Energy bounds for the spin-3/2 Heisenberg chain with correlated random bonds

An infinite chain has spins Sₙ of length 3/2 (ħ = 1). A bond of type A adds 0.5 Sₙ·Sₙ₊₁ to H, and one of type B adds Sₙ·Sₙ₊₁. The letters form a Markov chain: A follows A with probability 2/3, and follows B with probability 1. Bound the ground-state energy per site, e.

Bounds are rounded outwards (lower ones down, upper ones up). Gaps and percentages come from the printed numbers.

A and B have frequencies 3/4 and 1/4. Share each term equally among the windows of three spins that hold it. H is the sum of the windows' operators, so e is at least the mean of their lowest levels.

bonds | frequency | operator | lowest level
AA | 1/2 | 0.25 S₁·S₂ + 0.25 S₂·S₃ | −1.5
AB | 1/4 | 0.25 S₁·S₂ + 0.5 S₂·S₃ | −2.2953
BA | 1/4 | 0.5 S₁·S₂ + 0.25 S₂·S₃ | −2.2953

So e ≥ −1.8977.

From above, cut the chain into blocks in symmetrized ground states, so that cut bonds average to zero. For example, open blocks have ground energies −1.875 for A, −3.750 for B, −4.591 for AAA, −6.286 for AAB, −6.000 for ABA and −8.037 for BAB. Cuts chosen from left to right, each after seeing the bonds of the longest allowed block and the next bond, give e ≤ −1.312 for blocks of up to 2 spins, −1.532 for 4 and −1.616 for 6.

In the optimized lower bounds below, each window may pass to the next any operator on their common spins, which can beat the shares printed above. A gap is the distance to −1.616, as a fraction of |e| ≈ 1.616.

spins | words | equal shares | gap | optimized | gap | time
3 | 3 | −1.8977 | 17% | −1.8977 | 17% | 0.2 s
4 | 5 | −1.932 | 20% | −1.893 | 17% | 0.5 s
5 | 8 | −1.855 | 15% | −1.833 | 13% | 3 s

Hence −1.833 ≤ e ≤ −1.616. The lower bound comes from the optimized windows of five spins in this table, by a separate certificate that is not printed. As an uncertified estimate, a matrix-product state on a typical sample of 1500 bonds has −1.790 per site, which suggests that roughly 80% of this gap is the upper bound's.